Extinction rate of a population with double branching, coalescence and erosion

Each site of an infinite chain is empty (0) or holds a particle (1). Strings of adjacent sites change as follows:
1 → 0 at rate 1
010 → 111 at rate 2
11 → 10 and 11 → 01 at rate 0.75 each
10 → 00 and 01 → 00 at rate 0.75 each
Bound the gap α above the empty state: the supremum of the rates at which the mean particle number decays exponentially from every finite start.

Bounds are rounded outwards (lower ones down, upper ones up). The percentage width comes from the printed bounds.

Let [w] count the occurrences of a pattern w, with * for any site, and let a prime denote the expected rate of change. Empty sites can be eliminated, as in [10] = [1] − [11]. Then
[1]′ = 1.5[1] − 8[11] + 4[111]
[11]′ = 4[1] − 13[11] + 4[1*1] − 2[1*11] − 2[11*1] + 4[1111]
[111]′ = 2[1] − 4[11] + 4[1*1] − 9.5[111] − 4[11*11] + 4[11111]

Lower bounds. These equations need not close. It is enough to find a combination F, at least a multiple of the particle number, with F′ ≤ −γF in every finite configuration; then α ≥ γ.
- F = [1] has F′ = 1.5[1] − 8[11] + 4[111]. On the configurations 1, 11, 101, 111, 1001, 1011, 1101, 1111, −F′/F is −1.50, 2.50, −1.50, 2.50, −1.50, 1.17, 1.17, 2.50. In general −F′ + 1.5F = 4[11] + 4[011] ≥ 0, which does not show decay.
- F = 50[1] − 23[11] = 27[1] + 23[01] has F′ = −17[1] − 101[11] − 92[1*1] + 200[111] + 46[1*11] + 46[11*1] − 92[1111]. On the configurations 1, 11, 101, 111, 1001, 1011, 1101, 1111, −F′/F is 0.34, 1.75, 1.26, 1.39, 0.34, 1.56, 1.56, 1.18. In general −F′ − 0.34F = 0.82[11] + 62[011] + 46[101] + 46[0011] + 46[0101] ≥ 0, so α ≥ 0.34.
- F = 4[1] − 3[11] + [111] = 2[1] + [01] + [010] has F′ = −4[1] + 3[11] − 8[1*1] + 6.5[111] + 6[1*11] + 6[11*1] − 12[1111] − 4[11*11] + 4[11111]. On the configurations 1, 11, 101, 111, 1001, 1011, 1101, 1111, −F′/F is 1.00, 1.00, 2.00, 1.07, 1.00, 1.22, 1.22, 1.11. In general −F′ − F = 0.5[111] + 2[0101] + 2[1010] + 4[01010] ≥ 0, so α ≥ 1.

Upper bounds. Ending the process once its particles span more than 3 sites only speeds the decay. The shapes 1, 11, 101, 111 then have the generator G = [[−4.5,0,0,2], [5,−5,0,0], [5,0,−9,0], [0,5,2.5,−7.5]]. The vector f = (27, 39, 18, 40) has −Gf = (41.5, 60, 27, 60) ≤ 1.54f, so α ≤ 1.54. Widths 2, 4, 6, 9, 12 with f optimized give 4.50, 1.24, 1.146, 1.1299, 1.12893 (the last in 4 s).

An F with F′ ≥ −γF likewise gives α ≤ γ. Linear programs over the patterns up to each length, verified in integers, give:
length | α ≥ | α ≤ | seconds
1 | fails (≈ −1.5) | 2.50 | 0.2
2 | 0.349 | 1.85 | 0.2
3 | 1.01 | 1.41 | 0.2
4 | 1.106 | 1.25 | 0.3
5 | 1.1260 | 1.168 | 0.3
6 | 1.12842 | 1.144 | 0.7
8 | 1.12886 | 1.1309 | 13

So 1.12886 ≤ α ≤ 1.12893, a width of 0.0062% of the upper bound. Of the lengths tried, 2 is the first to prove exponential extinction.